Is the CCSD density matrix that of any state? ClClO with O–Cl1–Cl2 at 90°, (4e, 4o)

The model geometry is Cs, with these bond lengths in Å: Cl1–O 1.52; Cl1–Cl2 2.20. Angle: Cl2–Cl1–O 115°. From there the angle O–Cl1–Cl2 is set to 90°. H is the Coulomb Hamiltonian of 4 electrons in the 4 natural orbitals of a ¹A′ CASSCF/cc-pVDZ solution, with 19 inner orbitals (14 a′, 5 a″) kept full. This finite model is defined by its integrals in double precision, and its lower bounds say nothing about the continuum.

Orbitals (Cs labels; main atomic weights):
1 (a′): σ(Cl1–O); O 2p 54%, Cl1 3p 43%
2 (a′): mixed; O 2p 67%, Cl2 3p 25%
3 (a′): σ*(Cl1–Cl2); Cl1 3p 34%, Cl2 3p 32%, O 2p 29%
4 (a′): σ*(Cl1–O); Cl1 3p 42%, O 2p 39%

The determinant Φ with occupations |2200⟩ lies at −993.6099 hartree. E is H's lowest singlet eigenvalue, in millihartree (mEh) from there, and −E will be called the correlation energy. Which positivity conditions do the CCSD moments break, and does that take the CCSD energy below E?

Energy bounds are rounded outwards (lower ones down, upper ones up), and the Hartree–Fock, MP2, CCSD and CCSD(T) energies towards E. The bounds' gaps, and the percentages that follow, come from the printed numbers.

⟨H⟩ is linear in the one- and two-electron density matrices (the moments), so its minimum under conditions that every state obeys is a lower bound, here certified in interval arithmetic. The minimizing moments are called the optimum. With annihilators a, occupations n = a†a and their total N, ⟨B†B⟩ ≥ 0 for any linear combination B of monomials aa (D), a†a† (Q) or a†a (G). For aaa (T1) or a†aa (T2), the three-electron terms cancel in ⟨B†B + BB†⟩ ≥ 0. The moments are spin-invariant, and obey the sum rules ⟨X(N − 4)⟩ = ⟨XS_z⟩ = 0 for X = 1 or a†a.

Full CI (20 ¹A′ functions) gives a state Ψ with the leading weights |2200⟩ 0.903, |2020⟩ 0.067, |1111⟩ 0.016, |0202⟩ 0.010, |0022⟩ 0.0021, |1021⟩ 0.0011. Ψ proves E ≤ −97.781 and is numerically exact, so a lower bound's gap to that is its own slack. MP2, CCSD (iterated from the CISD amplitudes) and CCSD(T) are floating-point values for the same H, on the restricted Hartree–Fock solution that Φ relaxes to. Its HOMO–LUMO gap is 0.48 hartree. In mEh from Φ, it lies at −5.758, MP2 at −75.884, CCSD at −94.421 and CCSD(T) at −97.029.

The CCSD moments are symmetrized matrix elements between its left (Λ) and right states. They obey the sum rules and give its energy, but since the two states differ, squares need not be positive. Like the optima, they are uncertified. In this selection, n with no arrow counts both spins, and S is an orbital's spin.
rounded mean of | Ψ | CCSD | DQG+T1+T2 | DQG
n₁ | 1.957 | 1.961 | 1.956 | 1.952
n₂ | 1.843 | 1.861 | 1.843 | 1.834
n₃ | 0.157 | 0.139 | 0.156 | 0.166
n₄ | 0.043 | 0.040 | 0.044 | 0.048
a†₃↑a†₃↓a₂↓a₂↑ | −0.251 | −0.238 | −0.250 | −0.262
a†₄↑a†₄↓a₁↓a₁↑ | −0.109 | −0.106 | −0.110 | −0.121
a†₄↑a†₄↓a₂↓a₂↑ | −0.018 | −0.018 | −0.016 | −0.021
S₁·S₄ | −0.011 | −0.010 | −0.010 | −0.012
S₂·S₃ | −0.010 | −0.010 | −0.010 | −0.007

An eigenvalue is the least value of a condition's mean square over B with coefficients of norm 1. For the CCSD moments:
condition | eigenvalue | its operator B
D | −0.00036 | 0.70 a₄↓a₄↑ − 0.68 a₃↓a₃↑ − 0.16 a₂↓a₂↑ + …
Q | −0.00036 | 0.78 a†₁↑a†₁↓ − 0.59 a†₂↑a†₂↓ − 0.15 a†₃↑a†₃↓ + …
G | −0.00036 | 0.81 a†₁↑a₄↓ − 0.56 a†₂↑a₃↓ + 0.12 a†₃↑a₂↓ + …
T1 | −0.00014 | 0.48 a₄↑a₃↑a₂↓ + 0.42 a₄↑a₂↓a₂↑ + 0.40 a₃↓a₃↑a₁↑ − 0.37 a₃↓a₂↑a₁↑ + 0.37 a₃↑a₂↓a₁↑ + …
T2 | −0.00074 | 0.54 n₃↓a₂↑ + 0.44 n₃↑a₂↑ − 0.31 a†₂↓a₃↓a₃↑ + 0.29 a†₄↑a₃↑a₁↑ + 0.28 n₄↑a₂↑ + …

CCSD violates D, for example on orbitals 1 [σ(Cl1–O)], 3 [σ*(Cl1–Cl2)] and 4 [σ*(Cl1–O)]. Take B₁ = a₁↓a₁↑, B₂ = a₃↓a₃↑ and B₃ = a₄↓a₄↑.
rounded mean of | Ψ | CCSD
B₁†B₁ = n₁↑n₁↓ | 0.97008 | 0.97214
B₂†B₂ = n₃↑n₃↓ | 0.07039 | 0.06105
B₃†B₃ = n₄↑n₄↓ | 0.01287 | 0.01175
B₁†B₂ = a†₁↑a†₁↓a₃↓a₃↑ | −0.01024 | −0.01084
B₁†B₃ = a†₁↑a†₁↓a₄↓a₄↑ | −0.10855 | −0.10638
B₂†B₃ = a†₃↑a†₃↓a₄↓a₄↑ | 0.00571 | 0.00574
For B = B₁ − B₂ + 9B₃, the last column gives ⟨B†B⟩ = 0.97214 + 0.06105 + 81×0.01175 + 2×0.01084 − 18×0.10638 − 18×0.00574 = −0.01154, against 0.04674 in Ψ.

CCSD violates Q, for example on orbitals 1 [σ(Cl1–O)] and 4 [σ*(Cl1–O)]. Take B₁ = a†₄↑a†₄↓ and B₂ = a†₁↑a†₁↓.
rounded mean of | Ψ | CCSD
B₁†B₁ = (1−n₄↑)(1−n₄↓) = 1 − n₄↑ − n₄↓ + n₄↑n₄↓ | 0.96985 | 0.97192
B₂†B₂ = (1−n₁↑)(1−n₁↓) = 1 − n₁↑ − n₁↓ + n₁↑n₁↓ | 0.01266 | 0.01154
B₁†B₂ = a₄↓a₄↑a†₁↑a†₁↓ = a†₁↑a†₁↓a₄↓a₄↑ | −0.10855 | −0.10638
In the last column the cross term's size exceeds the Cauchy–Schwarz limit √(0.97192×0.01154) = 0.10591. For B = B₁ + 9B₂, ⟨B†B⟩ = 0.97192 + 81×0.01154 − 18×0.10638 = −0.00818, against 0.04141 in Ψ.

CCSD violates G, for example on orbitals 1 [σ(Cl1–O)], 2 [mixed], 3 [σ*(Cl1–Cl2)] and 4 [σ*(Cl1–O)]. Take B₁ = a†₄↑a₁↓, B₂ = a†₂↑a₃↓ and B₃ = a†₁↑a₄↓.
rounded mean of | Ψ | CCSD
B₁†B₁ = n₁↓(1−n₄↑) = n₁↓ − n₁↓n₄↑ | 0.97047 | 0.97258
B₂†B₂ = (1−n₂↑)n₃↓ = n₃↓ − n₂↑n₃↓ | 0.07102 | 0.06172
B₃†B₃ = (1−n₁↑)n₄↓ = n₄↓ − n₁↑n₄↓ | 0.01327 | 0.01220
B₁†B₂ = a†₁↓a₄↑a†₂↑a₃↓ = −a†₁↓a†₂↑a₄↑a₃↓ | 0.02681 | 0.02723
B₁†B₃ = a†₁↓a₄↑a†₁↑a₄↓ = −a†₁↑a†₁↓a₄↓a₄↑ | 0.10855 | 0.10638
B₂†B₃ = a†₃↓a₂↑a†₁↑a₄↓ = −a†₁↑a†₃↓a₄↓a₂↑ | 0.00968 | 0.00987
For B = B₁ + B₂ − 9B₃, the last column gives ⟨B†B⟩ = 0.97258 + 0.06172 + 81×0.01220 + 2×0.02723 − 18×0.10638 − 18×0.00987 = −0.01554, against 0.04184 in Ψ.

CCSD violates T1, for example on orbitals 1 [σ(Cl1–O)], 2 [mixed], 3 [σ*(Cl1–Cl2)] and 4 [σ*(Cl1–O)]. Take B₁ = a₂↓a₂↑a₁↑, B₂ = a₄↑a₃↓a₃↑, B₃ = a₃↓a₃↑a₁↑ and B₄ = a₄↑a₃↑a₂↓, with {B₁†, B₂} = 0 (braces are anticommutators).
rounded mean of | Ψ | CCSD
{B₁†, B₁} = n₁↑n₂↑n₂↓ + (1−n₁↑)(1−n₂↑)(1−n₂↓) = 1 − n₁↑ − n₂↑ − n₂↓ + n₁↑n₂↑ + n₁↑n₂↓ + n₂↑n₂↓ | 0.90528 | 0.91065
{B₂†, B₂} = n₃↑n₃↓n₄↑ + (1−n₃↑)(1−n₃↓)(1−n₄↑) | 0.90528 | 0.91065
{B₃†, B₃} = n₁↑n₃↑n₃↓ + (1−n₁↑)(1−n₃↑)(1−n₃↓) | 0.07802 | 0.07232
{B₄†, B₄} = n₂↓n₃↑n₄↑ + (1−n₂↓)(1−n₃↑)(1−n₄↑) | 0.00419 | 0.00414
{B₁†, B₃} = [n₁↑ + (1−n₁↑)]a†₂↑a†₂↓a₃↓a₃↑ = a†₂↑a†₂↓a₃↓a₃↑ | −0.25051 | −0.23751
{B₁†, B₄} = [n₂↓ + (1−n₂↓)]a†₁↑a†₂↑a₄↑a₃↑ = a†₁↑a†₂↑a₄↑a₃↑ | 0.04527 | 0.04373
{B₂†, B₃} = [n₃↑n₃↓ − (1−n₃↑)(1−n₃↓)]a†₄↑a₁↑ = −(1 − n₃↑ − n₃↓)a†₄↑a₁↑ | −0.00975 | −0.00064
{B₂†, B₄} = −[n₃↑n₄↑ − (1−n₃↑)(1−n₄↑)]a†₃↓a₂↓ = (1 − n₃↑ − n₄↑)a†₃↓a₂↓ | 0.00528 | 0.01046
{B₃†, B₄} = [n₃↑ + (1−n₃↑)]a†₁↑a†₃↓a₄↑a₂↓ = a†₁↑a†₃↓a₄↑a₂↓ | −0.01633 | −0.01599
For B = 4B₁ − B₂ + 26B₃ + 59B₄, the last column gives ⟨B†B + BB†⟩ = 16×0.91065 + 0.91065 + 676×0.07232 + 3481×0.00414 − 208×0.23751 + 472×0.04373 + 52×0.00064 − 118×0.01046 − 3068×0.01599 = −0.23913, against 1.76155 in Ψ.

The lower bounds L are:
conditions | L | gap over −E | seconds
DQ | −321.561 | 229% | 0.03
DQG | −102.103 | 4.4% | 0.04
DQG+T1 | −99.227 | 1.5% | 0.06
DQG+T1+T2 | −98.065 | 0.29% | 0.2
Each comes with an identity ⟨H⟩ − L = a sum of squares, which holds for any moments that obey the sum rules. Split by condition, the certificates found give, in mEh:
certificate | moments | D | Q | G | T1 | T2 | rounding | ⟨H⟩ − L
DQ | Ψ | 116.724 | 107.055 | – | – | – | 0.001 | 223.780
DQ | CCSD | 118.353 | 108.786 | – | – | – | 0.001 | 227.140
DQG | Ψ | 0.288 | 0.224 | 3.809 | – | – | 0.001 | 4.322
DQG | CCSD | 0.261 | 0.490 | 6.930 | – | – | 0.001 | 7.682
DQG+T1 | Ψ | 0.304 | 0.232 | 0.865 | 0.043 | – | 0.002 | 1.446
DQG+T1 | CCSD | 0.220 | 0.036 | 4.150 | 0.399 | – | 0.001 | 4.806
DQG+T1+T2 | Ψ | 0.000 | 0.000 | 0.163 | 0.001 | 0.118 | 0.002 | 0.284
DQG+T1+T2 | CCSD | 0.000 | 0.000 | 0.838 | 0.117 | 2.690 | −0.001 | 3.644

CCSD is at least 3.360 mEh above E (about 3.4% of −E), although no state has its moments. CCSD(T) is at least 0.752 mEh above E (about 0.77% of −E). MP2 is at least 21.897 mEh above E (about 22% of −E).